# A lower bound that keeps the on-site repulsion, by freezing one spin at a time: the π electrons of the triplet [CH2]C([CH2])=S with its C3–H8 bond stretched to 1.25 Å

The triplet C₃H₄S (SMILES [CH2]C([CH2])=S, with its heavy atoms numbered from the left), with its C3–H8 bond stretched from 1.08 to 1.25 Å. Bond lengths in Å: C1–C2, C2–C3 1.38; C2–S 1.75. We keep 4 electrons in 4 atom-centred combinations of ROHF/cc-pVDZ orbitals of the triplet, and freeze the other 34. They are 1 = p(C1), 2 = p(C2), 3 = p(C3), 4 = p(S). Only the Coulomb integrals (pp|qq) are kept, and the mean field of the others is included in h.

H = Σ h_pq E_pq + ½ Σ (pq|rs) (E_pq E_rs − δ_qr E_ps), where E_pq = a†_p↑ a_q↑ + a†_p↓ a_q↓. It is defined by these rounded integrals, in units of 5 millihartree, with h_pq = h_qp and (pq|rs) = (qp|rs) = (rs|pq). Any others are zero.
h11 = −217, h22 = −264, h33 = −217, h44 = −218, h12 = −28, h13 = 5, h14 = 2, h23 = −29, h24 = −19, h34 = 2
(11|11) = 114, (11|22) = 65, (11|33) = 41, (11|44) = 37, (22|22) = 128, (22|33) = 65, (22|44) = 54, (33|33) = 115, (33|44) = 37, (44|44) = 96

Proved bounds are rounded outwards, gaps and percentages come from the printed bounds, and a number after “at most” is rounded up. Means, estimates and other approximate numbers below are rounded one at a time, so a list of them can miss its exact total in the last digit, and one that shows as zero may just be small.

The aim is to bound the lowest energy E of 4 electrons from below, by an argument whose matrices have only one row for each orbital. Write n1 = E_11, T12 = E_12 + E_21 and so on, and |A|² = A†A.

## A trial state

For an upper bound use a Gutzwiller state ψ. Start from the determinant with these molecular orbitals, given as unnormalized combinations of orbitals 1 to 4:
two electrons in (4, 5, 4, 4)
one up electron in each of (−2, −1, −2, 5) and (1, 0, −1, 0)
Expand it in occupations of the original orbitals, and multiply each term by g_p for every doubly occupied p, with g = (0.5, 0.9, 0.5, 0.4).
Summing exactly over its 16 determinants gives, for the occupations and the main hops,
⟨n1⟩ ≈ 0.97, ⟨n2⟩ ≈ 1.02, ⟨n3⟩ ≈ 0.97, ⟨n4⟩ ≈ 1.04, ⟨T12⟩ ≈ 1.22, ⟨T23⟩ ≈ 1.22, ⟨T24⟩ ≈ 0.68
The one-electron part of H has the mean −999.365 and the repulsion 324.345, both rounded up, so E ≤ −675.02.

## Dropping the fluctuations

Measure the charges from round values near their means, δn = n − (1, 1, 1, 1), and let W = ½ Σ (pp|qq) δn_p δn_q, summed over all p and q. Then
H − W = −525.5 − 17 n1 − 16 n2 − 16.5 n3 − 42 n4 − 28 T12 + 5 T13 + 2 T14 − 29 T23 − 19 T24 + 2 T34
Call the matrix of this one-electron operator F. Its eigenvalues, rounded down and checked exactly, are −62.2, −37.31, −21.76 and 29.76. The Coulomb matrix (pp|qq) is positive definite, so dropping W and filling the lowest levels gives Onsager's bound, E ≥ −525.5 − 2·62.2 − 2·37.31 = −724.52.

That is about 49.50 below the upper bound, and ⟨W⟩ in ψ accounts for 25.43 of it, because hopping keeps the charges fluctuating:
⟨δn1²⟩ ≈ 0.21, ⟨δn2²⟩ ≈ 0.37, ⟨δn3²⟩ ≈ 0.21, ⟨δn4²⟩ ≈ 0.09

## How much on-site repulsion can be kept

The next argument can handle on-site terms ½ u_p δn_p², so take as much of them out of W as leaves the rest a sum of squares. Then Σ u_p c_p² can't exceed Σ (pp|qq) c_p c_q for any charges c that add up to zero. The tightest limits from moving one charge between two orbitals, along with the tightest for each orbital, are
u1 + u2 ≤ 112, u2 + u3 ≤ 113, u2 + u4 ≤ 116
W is smallest on a pattern of charges near c = (−1, 2, −1, 0), which gives the limit u1 + 4 u2 + u3 ≤ 303.
Each unit of u_p gains about ½ ⟨δn_p²⟩, and the estimates here use unrounded values. Equal values can go up to about 49.9, for an estimated gain of 21.6. By this estimate, it is better to spend where the fluctuation is largest for its coefficient in these limits. Within the limits from every possible c, we maximize a weighted sum of the √(u_p + ū), where ū is the limit for equal values. We try weighting by the fluctuations, and then by how fast each u_p raises the next argument's bound, and keep the u with the higher bound. Tuning numerically gives
u = (58, 44, 60, 68), with an estimated gain of 23.2.
With these values, the rest of W is smallest on a pattern of charges near c = (1, −1, 1, −1), which gives the limit u1 + u2 + u3 + u4 ≤ 235.
The δn add up to zero, so eliminate δn4 from W′ = W − ½ Σ u_p δn_p² and complete the square in each of the others in turn. The weights are about 5.0, 1.8 and 2.0, all positive, so W′ ≥ 0, and dropping it leaves a Hubbard model.

## Freezing one spin at a time

Let z_p = n_p − 1 and s_pσ = 2 a†_pσ a_pσ − 1, which is ±1. Then ½ u_p z_p² = Δ_p (1 + s_p↑ s_p↓), with Δ = u/4. Following Langer and Mattis, give half of this interaction to each spin. The up electrons then move in a potential ±Δ_p that the down electrons set:
K↑ = Σ M_pq (a†_p↑ a_q↑ − ½ δ_pq), with M_pq = f_pq + δ_pq Δ_p s_p↓,
and likewise for K↓. Off the diagonal, f = F. On it, f_pp = F_pp − u_p z̄_p − μ − v_p, where z̄ = z − δn is roughly the mean of z, and μ is a chemical potential, which is tuned, and usually puts zero between the filled and empty eigenvalues of f, or near a half-filled one. The terms v_p z_p are held back to cancel ones that the squares will produce, so v is adjusted to match those, both before and after the squares are rounded. Take
Δ = (14.5, 11, 15, 17)
z̄ = (0, 0, 0, 0)
μ = −28
v = (2, 0.5, 2.4, −5.8)
Then f has the diagonal (9, 11.5, 9.1, −8.2). The constant gains tr F + Σ Δ + ½ Σ u z̄² + μ Σ z, and becomes −525.5 − 91.5 + 57.5 = −559.5. So
H ≥ K↑ + K↓ − 559.5 + 2 z1 + 0.5 z2 + 2.4 z3 − 5.8 z4

For two vectors χ and φ, let C = Σ χ_p a_p↑ and B = Σ (Mφ)_p a_p↑. The s_p↓ commute with every a_q↑, so B†B + BB† is just |Mφ|², and the terms with six fermion operators cancel between these two squares:
|wC + B|² + |wC† − B†|² = w² |χ|² + |Mφ|² + w ([C†, B] + [B†, C])
If the χ and φ run over dual bases, the commutators add up to 4K↑. Since s² = 1, |Mφ|² = φ·Qφ + 2 Σ Δ_p φ_p (fφ)_p s_p↓, where Q = f² + Δ². So, dividing by 4w and adding the two spins,
K↑ + K↓ ≥ −Σ (w |χ|² + φ·Qφ/w)/2 − Σ r_p z_p, with r_p = Δ_p Σ φ_p (fφ)_p/w,
where the unlabelled sums run over the basis, and each member has its own w > 0. Call the first sum the cost. The lower triangle of Q, rounded, is
1: 1104
2: −757, 2239
3: 907, −775, 1178
4: 544, −177, 563, 725

## Choosing the basis

The simplest choice makes χ = φ each orbital in turn, with w = √Q_pp. The cost is then about 33.2 + 47.3 + 34.3 + 26.9 = 141.7, which would give about −701.2 if the terms in z still cancelled. That wastes the off-diagonal part of Q. Replacing the basis vector φ⁽ᵏ⁾ by φ⁽ᵏ⁾ − x φ⁽ʲ⁾, and χ⁽ʲ⁾ by χ⁽ʲ⁾ + x χ⁽ᵏ⁾, keeps the bases dual. To second order it is best at x = Q_jk/(w_j (w_j + w_k)), where it gains Q_jk²/(2 w_j w_k (w_j + w_k)). These are the pairs with a Q_jk that is not rounded to zero, or the twelve largest if there are more, worked out from the unrounded Q.

| j, k | x | estimated gain |
| --- | --- | --- |
| 1, 2 | −0.28 | 2.26 |
| 1, 3 | 0.40 | 5.33 |
| 1, 4 | 0.27 | 2.74 |
| 2, 3 | −0.20 | 2.27 |
| 2, 4 | −0.05 | 0.16 |
| 3, 4 | 0.27 | 2.80 |

No basis can bring the cost below the trace of √Q, which is about 127.2. That is reached when Σ w χχᵀ = √Q, so take the χ from completing squares in √Q, which to first order gives the x above. We choose the basis before the last adjustment of v, and so with a Q slightly different from the one shown. The dual vectors φ form a triangular matrix. Round it to one decimal, move entries below its diagonal by 0.1 where that lowers the cost, and drop those that gain almost nothing. The χ are then the exact duals of the φ, and are shown rounded. Each w is near √(φ·Qφ/|χ|²), and each cost (w |χ|² + φ·Qφ/w)/2 is rounded up.

| φ | χ | φ·Qφ | w | cost |
| --- | --- | --- | --- | --- |
| (1, 0, 0, 0) | (1, −0.3, 0.43, 0.256) | 1104 | 29 | 38.48 |
| (0.3, 1, 0, 0) | (0, 1, −0.1, 0.08) | 1884.4 | 43 | 43.77 |
| (−0.4, 0.1, 1, 0) | (0, 0, 1, 0.2) | 557.2 | 23 | 24.08 |
| (−0.2, −0.1, −0.2, 1) | (0, 0, 0, 1) | 443 | 21 | 21.05 |

They give r ≈ (2.017, 0.455, 2.442, −5.748). Since |z_p| ≤ 1, what is left of Σ (v_p − r_p) z_p is at least −0.16. Hence
E ≥ −559.5 − 38.48 − 43.77 − 24.08 − 21.05 − 0.16 = −687.04
which closes 76% of the gap between Onsager's bound and the upper bound.

## Where the slack is

The lower bound is at most 12.02 below the upper bound. Evaluating each nonnegative part in ψ shows where that slack lies.

| part | slack |
| --- | --- |
| W′, the repulsion that was dropped | 2.25 |
| the squares of the first row | 1.57 |
| the squares of the second row | 1.94 |
| the squares of the third row | 2.96 |
| the squares of the fourth row | 3.12 |
| rounding, and the leftover terms in z | 0.18 |

## Result

So −687.04 ≤ E ≤ −675.02 is proved for this Hamiltonian. The window is 12.02 wide (about 60 millihartree). Diagonalizing in floating point gives E ≈ −675.17, which isn't part of the proof.

# The same method for two Si–H σ bonds and one lone pair of the molecule C=C(N)[SiH3]

The molecule C₂H₇NSi (SMILES C=C(N)[SiH3], with its heavy atoms numbered from the left). Bond lengths in Å: Si–H9 1.46; Si–H11 1.47. We keep 6 electrons in 5 atom-centred combinations of RHF/6-31G orbitals, and freeze the other 34. They are 1 = sp(Si→H9), 2 = s(H9), 3 = sp(Si→H11), 4 = s(H11), 5 = sp(N). Only the Coulomb integrals (pp|qq) and the larger exchange integrals (pq|pq) are kept, and the mean field of the others is included in h.

H = Σ h_pq E_pq + ½ Σ (pq|rs) (E_pq E_rs − δ_qr E_ps), where E_pq = a†_p↑ a_q↑ + a†_p↓ a_q↓. It is defined by these rounded integrals, in units of 5 millihartree, with h_pq = h_qp and (pq|rs) = (qp|rs) = (rs|pq). Any others are zero.
h11 = −329, h22 = −330, h33 = −330, h44 = −339, h55 = −349, h12 = −60, h13 = −10, h14 = −7, h15 = 2, h23 = −7, h24 = −4, h25 = −1, h34 = −60, h35 = 1, h45 = 1
(11|11) = 94, (11|22) = 78, (11|33) = 78, (11|44) = 56, (11|55) = 34, (22|22) = 162, (22|33) = 56, (22|44) = 42, (22|55) = 27, (33|33) = 93, (33|44) = 77, (33|55) = 36, (44|44) = 159, (44|55) = 31, (55|55) = 132
(13|13) = 10

The aim is to bound the lowest energy E of 6 electrons from below, by an argument whose matrices have only one row for each orbital.

## A trial state

For an upper bound use a Gutzwiller state ψ. Start from the determinant with these molecular orbitals, given as unnormalized combinations of orbitals 1 to 5:
two electrons in each of (37, 50, 1, −1, 0), (1, −1, 36, 50, 0) and (0, 0, 0, 0, 1)
Expand it in occupations of the original orbitals, and multiply each term by g_p for every doubly occupied p, with g = (1, 0.65, 1, 0.65, 0.7).
Summing exactly over its 36 determinants gives, for the occupations and the main hops,
⟨n1⟩ ≈ 0.93, ⟨n2⟩ ≈ 1.07, ⟨n3⟩ ≈ 0.91, ⟨n4⟩ ≈ 1.09, ⟨n5⟩ ≈ 2.00, ⟨T12⟩ ≈ 1.95, ⟨T13⟩ ≈ 0.09, ⟨T34⟩ ≈ 1.95
The one-electron part of H has the mean −2261.147 and the repulsion 808.111, both rounded up, so E ≤ −1453.03.

## Dropping the fluctuations

Measure the charges from round values near their means, δn = n − (0.9, 1.1, 0.9, 1.1, 2), and let W = ½ Σ (pp|qq) δn_p δn_q, summed over all p and q. Each exchange integral contributes ½ (pq|pq)(T_pq² − n_p − n_q) to H. Centre its square in the same way, and let
X = 5(T13 − 0.1)²
Then
H − W − X = −1165.92 − 10.8 n1 − 12 n2 − 9.3 n3 − 15.7 n4 − 24.2 n5 − 60 T12 − 9 T13 − 7 T14 + 2 T15 − 7 T23 − 4 T24 − T25 − 60 T34 + T35 + T45
Its eigenvalues, rounded down and checked exactly, are −85.52, −58.65, −24.22, 47.51 and 48.85. The Coulomb matrix (pp|qq) is positive definite, so dropping W and X and filling the lowest levels gives Onsager's bound, E ≥ −1165.92 − 2·85.52 − 2·58.65 − 2·24.22 = −1502.7.

That is about 49.67 below the upper bound, and ⟨W⟩ in ψ accounts for 38.96 of it, because hopping keeps the charges fluctuating:
⟨δn1²⟩ ≈ 0.39, ⟨δn2²⟩ ≈ 0.39, ⟨δn3²⟩ ≈ 0.39, ⟨δn4²⟩ ≈ 0.39, ⟨δn5²⟩ ≈ 0.00

## How much on-site repulsion can be kept

The next argument can handle on-site terms ½ u_p δn_p², so take as much of them out of W as leaves the rest a sum of squares. Then Σ u_p c_p² can't exceed Σ (pp|qq) c_p c_q for any charges c that add up to zero. The tightest limits from moving one charge between two orbitals, along with the tightest for each orbital, are
u1 + u2 ≤ 100, u1 + u3 ≤ 31, u1 + u4 ≤ 141, u3 + u4 ≤ 98, u3 + u5 ≤ 153
W is smallest on a pattern of charges near c = (−4, 1, 4, −1, 0), which gives the limit 16 u1 + u2 + 16 u3 + u4 ≤ 389.
Equal values can go up to about 11.2, for an estimated gain of 8.8. Tuning numerically gives
u = (2, 84, 2, 82, 0), with an estimated gain of 33.4.
With these values, the rest of W is smallest on a pattern of charges near c = (−2, 1, 2, −1, 0), which gives the limit 4 u1 + u2 + 4 u3 + u4 ≤ 189.
The δn add up to zero, so eliminate δn5 from W′ = W − ½ Σ u_p δn_p² and complete the square in each of the others in turn. The weights are about 78, 6.8, 9.9 and 1.2, all positive, so W′ ≥ 0, and dropping it leaves a Hubbard model.

## Freezing one spin at a time

Take
Δ = (0.5, 21, 0.5, 20.5, 0)
z̄ = (−0.1, 0.1, −0.1, 0.1, 1)
μ = −10
v = (0, −1.2, 0.1, −1.7, 0)
Then f has the diagonal (−0.6, −9.2, 0.8, −12.2, −14.2). The constant gains tr F + Σ Δ + ½ Σ u z̄² + μ Σ z, and becomes −1165.92 − 72 + 42.5 + 0.85 − 10 = −1204.57. So
H ≥ K↑ + K↓ − 1204.57 − 1.2 z2 + 0.1 z3 − 1.7 z4

The lower triangle of Q, rounded, is
1: 3735
2: 677, 4192
3: 840, 838, 3732
4: 872, 925, 776, 4235
5: 14, −108, −84, −96, 209

## Choosing the basis

The simplest choice makes χ = φ each orbital in turn, with w = √Q_pp. The cost is then about 61.1 + 64.7 + 61.1 + 65.1 + 14.4 = 266.4, which would give about −1471.0 if the terms in z still cancelled. That wastes the off-diagonal part of Q. These are the pairs with a Q_jk that is not rounded to zero, or the twelve largest if there are more, worked out from the unrounded Q.

| j, k | x | estimated gain |
| --- | --- | --- |
| 1, 2 | 0.09 | 0.46 |
| 1, 3 | 0.11 | 0.77 |
| 1, 4 | 0.11 | 0.76 |
| 1, 5 | 0.00 | 0.00 |
| 2, 3 | 0.10 | 0.71 |
| 2, 4 | 0.11 | 0.78 |
| 2, 5 | −0.02 | 0.08 |
| 3, 4 | 0.10 | 0.60 |
| 3, 5 | −0.02 | 0.05 |
| 4, 5 | −0.02 | 0.06 |

No basis can bring the cost below the trace of √Q, which is about 262.8. That is reached when Σ w χχᵀ = √Q, so take the χ from completing squares in √Q, which to first order gives the x above.

| φ | χ | φ·Qφ | w | cost |
| --- | --- | --- | --- | --- |
| (1, 0, 0, 0, 0) | (1, 0.1, 0.11, 0.121, 0) | 3735 | 60 | 62.23 |
| (−0.1, 1, 0, 0, 0) | (0, 1, 0.1, 0.11, 0) | 4094 | 63 | 64.69 |
| (−0.1, −0.1, 1, 0, 0) | (0, 0, 1, 0.1, 0) | 3489 | 59 | 59.37 |
| (−0.1, −0.1, −0.1, 1, 0) | (0, 0, 0, 1, 0) | 3884 | 62 | 62.33 |
| (0, 0, 0, 0, 1) | (0, 0, 0, 0, 1) | 208.64 | 14 | 14.46 |

They give r ≈ (0.045, −1.186, 0.068, −1.686, 0.000). Since |z_p| ≤ 1, what is left of Σ (v_p − r_p) z_p is at least −0.11. Hence
E ≥ −1204.57 − 62.23 − 64.69 − 59.37 − 62.33 − 14.46 − 0.11 = −1467.76
which closes 70% of the gap between Onsager's bound and the upper bound.

## Where the slack is

The lower bound is at most 14.73 below the upper bound.

| part | slack |
| --- | --- |
| W′, the repulsion that was dropped | 5.54 |
| X, the exchange squares | 4.96 |
| the squares of the first row | 1.33 |
| the squares of the second row | 0.58 |
| the squares of the third row | 1.33 |
| the squares of the fourth row | 0.58 |
| the squares of the fifth row | 0.25 |
| rounding, and the leftover terms in z | 0.14 |
| rounding of the total and of the rows above | 0.02 |

## Result

So −1467.76 ≤ E ≤ −1453.03 is proved for this Hamiltonian. The window is 14.73 wide (about 74 millihartree). Diagonalizing in floating point gives E ≈ −1453.29, which isn't part of the proof.